Where Temple's bound loses for ¹A₁, ³B₂ and ¹B₂ in Li₂⁴⁺ beside a charge −1/2 (isosceles triangle with apex angle 120°, R = 0.6 bohr)

Two electrons move in the continuum around fixed point charges: Li(1) and Li(2) are each a distance R from X, at an angle of 120°, where R = 0.6. In atomic units Ĥ = h₁ + h₂ + 1/r₁₂, with h = −∇²/2 − 3/r_Li(1) + (1/2)/r_X − 3/r_Li(2). Energies omit the Coulomb energy among the centres, −2·(3/2)/0.6 + 9/1.039 ≈ 3.66. The point group is C2v, with Li(1) at (0, 0.52, −0.02), X at (0, 0, 0.28) and Li(2) at (0, −0.52, −0.02). In each of the sectors ¹A₁ (totally symmetric), ³B₂ (transforming like y) and ¹B₂, the levels are E₀ ≤ E₁ ≤ …, with each multiplet counted once. How is a trial function's residual spread over kinetic energy, and what does weighting it gain?

Bounds are rounded outwards (lower ones and ρ down, upper ones up), and gaps and percentages come from the printed numbers. Gaps, w and w·m are rounded up, and shares of ‖r‖² down.

Certified lower bounds on the levels of h include −7.179 (1a₁), −5.625 (1b₂), −2.908 (2a₁), −1.971 (2b₂) and −1.741 (3b₂). Their sums bound the levels of Ĥ, as the repulsion is positive. Bazley's projection, 1/r₁₂ ≥ (Q r₁₂ Q)⁻¹ with Q spanned by the pairs of 37 orbitals, restores part of it:

sector | some low configurations without repulsion | Bazley's E₀ ≥ | Bazley's E₁ ≥
¹A₁ | (1a₁)² −14.358, (1b₂)² −11.250, 1a₁ 2a₁ −10.087 | −13.041 | −9.984
³B₂ | 1a₁ 1b₂ −12.804, 1a₁ 2b₂ −9.150, 1a₁ 3b₂ −8.920 | −11.921 | −8.628
¹B₂ | 1a₁ 1b₂ −12.804, 1a₁ 2b₂ −9.150, 1a₁ 3b₂ −8.920 | −11.154 | −8.596

For a normalized ψ of K symmetrized correlated Gaussians, λ = ⟨Ĥ⟩ is an upper bound and r = (Ĥ − λ)ψ is the residual. If λ < ρ ≤ E₁, then (Ĥ − E₀)(Ĥ − ρ) ≥ 0, which gives Temple's E₀ ≥ λ − ‖r‖²/(ρ − λ). Even with half its kinetic energy, h is certified to stay above −11.9. So with T the electrons' kinetic energy and any s > 0, Ĥ + c ≥ (T + s)/2 for c = 23.8 + s/2. Dividing the product by Ĥ + c discounts the residual's short wavelengths, and gives the weighted bound E₀ ≥ λ − μ(ρ + c)/(ρ − λ) for a certified μ ≥ 2⟨r|(T + s)⁻¹|r⟩. Both norms are rounded up far enough to cover the rounding of λ.

Both norms come from m(t) = ⟨r|exp(−tT)|r⟩, in which kinetic energies above about 1/t are damped: ‖r‖² = m(0), and μ must be at least 2∫exp(−st)m(t)dt over t > 0. That integrand is convex, so trapezoids overestimate it, and any μ ≥ Σ w·m will do. The weight w is exp(−st) times the lengths of the intervals beside t, with 2/s for the unbounded one. Each sector's first table has m for several bases, and that sum for the largest, all rounded up. Its second compares some smaller bases' gaps with their error, estimated by the height δ of their λ above the best one.

¹A₁ has ρ = −9.984, s = 5 and c = 26.3:

t | m, K = 16 | m, K = 64 | m, K = 256 | w | w·m
0 | 8.99 | 1.77 | 0.318 | 1.00×10⁻⁶ | 3.18×10⁻⁷
1×10⁻⁶ | not computed | not computed | 0.00705 | 5.00×10⁻⁶ | 3.53×10⁻⁸
5×10⁻⁶ | not computed | 0.263 | 0.00254 | 1.90×10⁻⁵ | 4.83×10⁻⁸
2×10⁻⁵ | not computed | 0.0892 | 0.00113 | 9.50×10⁻⁵ | 1.08×10⁻⁷
0.0001 | 2.07 | 0.0313 | 0.000442 | 0.000480 | 2.13×10⁻⁷
0.0005 | 0.782 | 0.00944 | 0.000178 | 0.00190 | 3.39×10⁻⁷
0.002 | 0.289 | 0.00324 | 6.99×10⁻⁵ | 0.00941 | 6.58×10⁻⁷
0.01 | 0.0645 | 0.000759 | 1.58×10⁻⁵ | 0.0457 | 7.23×10⁻⁷
0.05 | 0.0101 | 9.78×10⁻⁵ | 1.77×10⁻⁶ | 0.148 | 2.62×10⁻⁷
0.2 | 0.00122 | 1.21×10⁻⁵ | 1.38×10⁻⁷ | 0.203 | 2.81×10⁻⁸

The sum is at most 2.74×10⁻⁶. With μ = 2.74×10⁻⁶ and λ = −12.9704355 the gap is 2.74×10⁻⁶·16.316/2.9864355 ≤ 0.0000150, against Temple's 0.318/2.9864355 ≤ 0.107. So E₀ ∈ [−12.9704505, −12.9704355].

K | λ | δ | ‖r‖² | μ | Temple gap/δ | weighted gap/δ
4 | −12.884 | 0.0864 | 27.9 | 0.183 | 111 | 12
8 | −12.946 | 0.0244 | 20.1 | 0.0569 | 278 | 13
16 | −12.9660 | 0.00444 | 8.99 | 0.0109 | 679 | 13
32 | −12.96995 | 0.000486 | 4.21 | 0.00127 | 2901 | 14
64 | −12.970385 | 5.05×10⁻⁵ | 1.77 | 0.000138 | 11736 | 15

³B₂ has ρ = −8.628, s = 5 and c = 26.3:

t | m, K = 16 | m, K = 64 | m, K = 256 | w | w·m
0 | 9.15 | 1.47 | 0.397 | 2.00×10⁻⁷ | 7.94×10⁻⁸
2×10⁻⁷ | not computed | not computed | 0.0445 | 1.00×10⁻⁶ | 4.45×10⁻⁸
1×10⁻⁶ | not computed | not computed | 0.00836 | 4.80×10⁻⁶ | 4.02×10⁻⁸
5×10⁻⁶ | not computed | 0.106 | 0.00190 | 1.90×10⁻⁵ | 3.61×10⁻⁸
2×10⁻⁵ | 3.95 | 0.0378 | 0.000617 | 9.50×10⁻⁵ | 5.87×10⁻⁸
0.0001 | 1.34 | 0.0143 | 0.000264 | 0.000480 | 1.27×10⁻⁷
0.0005 | 0.348 | 0.00453 | 0.000114 | 0.00190 | 2.17×10⁻⁷
0.002 | 0.125 | 0.00145 | 4.74×10⁻⁵ | 0.00941 | 4.47×10⁻⁷
0.01 | 0.0340 | 0.000331 | 1.05×10⁻⁵ | 0.0457 | 4.80×10⁻⁷
0.05 | 0.00575 | 4.01×10⁻⁵ | 1.11×10⁻⁶ | 0.148 | 1.65×10⁻⁷
0.2 | 0.000685 | 4.09×10⁻⁶ | 9.79×10⁻⁸ | 0.203 | 1.99×10⁻⁸

The sum is at most 1.72×10⁻⁶. With μ = 1.72×10⁻⁶ and λ = −11.90092557 the gap is 1.72×10⁻⁶·17.672/3.27292557 ≤ 0.00000929, against Temple's 0.397/3.27292557 ≤ 0.122. So E₀ ∈ [−11.90093486, −11.90092557].

K | λ | δ | ‖r‖² | μ | Temple gap/δ | weighted gap/δ
4 | −11.833 | 0.0679 | 29.0 | 0.130 | 133 | 11
8 | −11.886 | 0.0149 | 14.2 | 0.0315 | 293 | 11
16 | −11.8985 | 0.00243 | 9.15 | 0.00559 | 1151 | 12
32 | −11.90063 | 0.000296 | 4.15 | 0.000764 | 4284 | 14
64 | −11.900903 | 2.26×10⁻⁵ | 1.47 | 6.40×10⁻⁵ | 19874 | 15

¹B₂ has ρ = −8.596, s = 5 and c = 26.3:

t | m, K = 16 | m, K = 64 | m, K = 256 | w | w·m
0 | 10.1 | 1.55 | 0.397 | 1.00×10⁻⁶ | 3.97×10⁻⁷
1×10⁻⁶ | not computed | not computed | 0.0139 | 5.00×10⁻⁶ | 6.95×10⁻⁸
5×10⁻⁶ | not computed | 0.243 | 0.00382 | 1.90×10⁻⁵ | 7.26×10⁻⁸
2×10⁻⁵ | not computed | 0.109 | 0.00143 | 9.50×10⁻⁵ | 1.36×10⁻⁷
0.0001 | 2.56 | 0.0336 | 0.000516 | 0.000480 | 2.48×10⁻⁷
0.0005 | 0.861 | 0.0103 | 0.000214 | 0.00190 | 4.07×10⁻⁷
0.002 | 0.336 | 0.00327 | 9.67×10⁻⁵ | 0.00941 | 9.10×10⁻⁷
0.01 | 0.0825 | 0.000811 | 3.15×10⁻⁵ | 0.0457 | 1.44×10⁻⁶
0.05 | 0.0123 | 0.000103 | 4.96×10⁻⁶ | 0.148 | 7.35×10⁻⁷
0.2 | 0.00136 | 1.17×10⁻⁵ | 5.07×10⁻⁷ | 0.203 | 1.03×10⁻⁷

The sum is at most 4.52×10⁻⁶. With μ = 4.52×10⁻⁶ and λ = −10.9918174 the gap is 4.52×10⁻⁶·17.704/2.3958174 ≤ 0.0000335, against Temple's 0.397/2.3958174 ≤ 0.166. So E₀ ∈ [−10.9918509, −10.9918174].

K | λ | δ | ‖r‖² | μ | Temple gap/δ | weighted gap/δ
1 | −10.127 | 0.865 | 47.8 | 1.46 | 36 | 20
2 | −10.748 | 0.244 | 40.6 | 0.436 | 77 | 15
4 | −10.907 | 0.0848 | 27.4 | 0.166 | 140 | 15
8 | −10.966 | 0.0258 | 13.5 | 0.0562 | 221 | 16
16 | −10.9860 | 0.00582 | 10.1 | 0.0130 | 726 | 17

At most 2.72 m(t) of ‖r‖² can lie at kinetic energies T < 1/t, so the rest lies higher. That share is shown for the largest basis, using a lower bound on its ‖r‖². The table also gives the factors by which the error and the two norms fall as K grows, and the enclosure's width relative to the ionization energy (the ion's ground energy, from a separate trial function, less this level's upper bound: −7.176 + 12.970 = 5.794 for ¹A₁, −7.176 + 11.900 = 4.724 for ³B₂, −7.176 + 10.991 = 3.815 for ¹B₂).

sector | share of ‖r‖² | K | δ falls by | μ by | ‖r‖² by | width | seconds for the largest basis
¹A₁ | 1 − 2.72·0.00705/0.316 ≥ 93% at T > 1000000 | 16 → 64 | 88 | 79 | 5.1 | 0.00026% | 41
³B₂ | 1 − 2.72·0.00836/0.396 ≥ 94% at T > 1000000 | 16 → 64 | 108 | 87 | 6.2 | 0.00020% | 41
¹B₂ | 1 − 2.72·0.0139/0.396 ≥ 90% at T > 1000000 | 4 → 16 | 15 | 13 | 2.7 | 0.00088% | 41